Fermions at fillings 3/8, 4/9 and 2/3 of the lowest Landau level, with V₁ = 1, V₃ = 0.5 and V₅ = 0.2

Spin-polarized fermions on the infinite plane are confined to the lowest Landau level, with ν particles per flux quantum. A pair with relative angular momentum m costs Vₘ, with V₁ = 1, V₃ = 0.5 and V₅ = 0.2, and all others zero. We bound e, the least energy per particle, in this projected model.

Bounds are rounded outwards: lower ones down, and upper ones (the trial states' energies) up. Gaps and percentages come from the printed numbers.

The guiding centres Rⱼ have a structure factor s = ⟨|Σⱼ exp(ik·Rⱼ)|²⟩/N ≥ 0, averaged over angles and without the mean density's peak. Write x = k² and [f] = ∫s f exp(−x/2) dx. A particle has on average aₘ = 2ν − 2(−1)ᵐ + [Lₘ] ≥ 0 partners of relative angular momentum m, with Laguerre's Lₘ(x). The statistics make aₘ = 0 for even m. Pairs of holes can't be negative in number either, so aₘ ≥ 8 − 4/ν for odd m. With U = L₁ + 0.5L₃ + 0.2L₅ = 17/10 − (7/2)x + (7/4)x² − (5/12)x³ + (1/24)x⁴ − (1/600)x⁵, e = ½ΣVₘaₘ = 1.7ν + 1.7 + [U]/2. Since s ≥ 0, any W ≤ U has [W] ≤ [U]. A certificate is a W whose moment the constraints bound from below. Interval arithmetic proves each inequality for all x > 0.

Those are the pair constraints. For three-fermion operators O, ⟨O†O + OO†⟩ ≥ 0 gives matrix conditions on the same unknowns. T2 is for a pair with odd m and a hole with angular momentum j about it, up to some m + j. Its diagonal is aₘ/4 + [ψ] ≥ 1, where ψ = 2(i!/(i + l)!) xˡ Lᵢ⁽ˡ⁾(x)² exp(−x/2), i = min(m, j) and l = |m − j|. T1 is for three particles, up to some total angular momentum, and starts with 3a₁ + a₃ ≥ 16 − 16/(3ν).

ν = 3/8. Use T2 for m = 3 and j = 3, with ψ = 2(1 − 3x + (3/2)x² − (1/6)x³)² exp(−x/2).
W = −1.651L₀ − 0.765L₂ + 0.05375L₃ − 0.353L₄ + 0.005L₅ − 0.076L₆ + 0.215ψ = −2.78625 + 3.21175x − 3.81175x²/2 + 2.82825x³/6 − 1.468x⁴/24 + 0.451x⁵/120 − 0.076x⁶/720 + 0.215ψ ≤ U

x | 0.5 | 1 | 1.7 | 4 | 5.9 | 8.1 | 15
U | 0.338 | −0.427 | −0.915 | −2.007 | −5.033 | −12.02 | −220
W | −1.595 | −0.951 | −0.916 | −2.191 | −5.034 | −12.02 | −220

So [W] = −5.5925 + 5.5725ν + 0.005a₅ + 0.215(a₃/4 + [ψ] − 1), and e ≥ 2.3375 − 1.75140625 = 0.58609375.

ν = 4/9.
W = −1.62L₀ − 0.77L₂ − 0.36L₄ − 0.1L₆ = −2.85 + 3.58x − 4.43x²/2 + 3.44x³/6 − 1.86x⁴/24 + 0.6x⁵/120 − 0.1x⁶/720 ≤ U

x | 0.5 | 1 | 1.8 | 4 | 6.4 | 10 | 15.8
U | 0.338 | −0.427 | −0.954 | −2.007 | −6.237 | −24.97 | −305
W | −1.547 | −0.984 | −0.963 | −2.566 | −6.249 | −29.11 | −305

So [W] = −5.7 + 5.7ν, and e ≥ 221/90 − 19/12 = 157/180.

ν = 2/3.
W = −1.84L₀ − 0.67L₂ + 0.17L₃ − 0.17L₄ + 0.2L₅ = −2.31 + 0.51x + 0.82x²/2 − 1.49x³/6 + 0.83x⁴/24 − 0.2x⁵/120 ≤ U

x | 0.5 | 1 | 2.5 | 4 | 7 | 9.5 | 15
U | 0.338 | −0.427 | −1.158 | −2.007 | −7.937 | −20.44 | −220
W | −1.981 | −1.605 | −1.165 | −2.457 | −8.805 | −20.66 | −255

So [W] = −2.28 + 0.17(a₃ − 2) + 0.2(a₅ − 2), and e ≥ 17/6 − 1.14 = 127/75.

Upper bounds come from Hartree–Fock states. Uniform occupation gives 2νΣVₘ, and each density wave adds its direct energy less its exchange. Laughlin's 1/p state has aₘ = 0 for m < p, so its energy is at most the largest that the constraints then allow. One crystal that converged poorly is left out.

State | ν = 3/8 | ν = 4/9 | ν = 2/3
uniform occupation | 1.275 | 1.512 | 2.267
stripes | 0.877 (period 5) | 1.149 (period 4.9) | 2.059 (period 5)
triangular Wigner crystal | 0.894 | 1.200 | 2.050 (of holes)
triangular crystal of 2-particle bubbles | 0.860 | 1.130 | 2.061 (of holes)
triangular crystal of 3-particle bubbles | 1.028 | 1.216 | –
domains of Laughlin's 1/3 and 2/3 | 1.224 | 1.564 | 2.176

Optimized lower bounds follow, first from the pair constraints up to a given m, and last with one group of them left out.

Constraints | ν = 3/8 | ν = 4/9 | ν = 2/3 | Time
m ≤ 5 | 0.167 | 0.456 | 1.699 | 0.02 s
m ≤ 7 | 0.562 | 0.878 | 1.887 | 0.03 s
m ≤ 11 | 0.576 | 0.883 | 1.896 | 0.05 s
m ≤ 15 | 0.594 | 0.901 | 1.905 | 0.07 s
m ≤ 19 | 0.601 | 0.907 | 1.908 | 0.09 s
pairs and T1 to 15 | 0.601 | 0.916 | 1.908 | 0.2 s
pairs and T2 to 4 | 0.601 | 0.907 | 1.908 | 0.1 s
pairs and T2 to 10 | 0.639 | 0.945 | 1.927 | 0.6 s
pairs and T1 to 15 and T2 to 16 | 0.725 | 1.022 | 1.973 | 1.4 s
m ≤ 19 without aₘ ≥ 0 | 0.580 | 0.894 | 1.908 | –
m ≤ 19 without hole pairs | – | – | 1.896 | –

With gaps relative to the best trial energy:
At ν = 3/8, 0.725 ≤ e ≤ 0.860 (16%); T1 and T2 close 48% of the gap that pairs leave.
At ν = 4/9, 1.022 ≤ e ≤ 1.130 (9.6%); T1 and T2 close 52% of the gap that pairs leave.
At ν = 2/3, 1.973 ≤ e ≤ 2.050 (3.8%); T1 and T2 close 46% of the gap that pairs leave.

The first amplitudes at the relaxations' optima are uncertified, and 0 means under 0.0005.

m | 1 | 3 | 5 | 7
ν = 3/8: aₘ with pair constraints | 0.77 | 0.87 | 0 | 5.64
with T1 and T2 | 0.78 | 0.79 | 1.36 | 3.39
in the best trial state | 1.09 | 0.67 | 1.47 | 1.92
ν = 4/9: aₘ with pair constraints | 1.10 | 1.35 | 0.18 | 5.63
with T1 and T2 | 1.14 | 1.15 | 1.66 | 3.47
in the best trial state | 1.26 | 1.22 | 1.97 | 2.29
ν = 2/3: aₘ with pair constraints | 2.29 | 2.26 | 2.00 | 4.80
with T1 and T2 | 2.28 | 2.29 | 2.59 | 3.67
in the best trial state | 2.14 | 2.70 | 3.04 | 2.76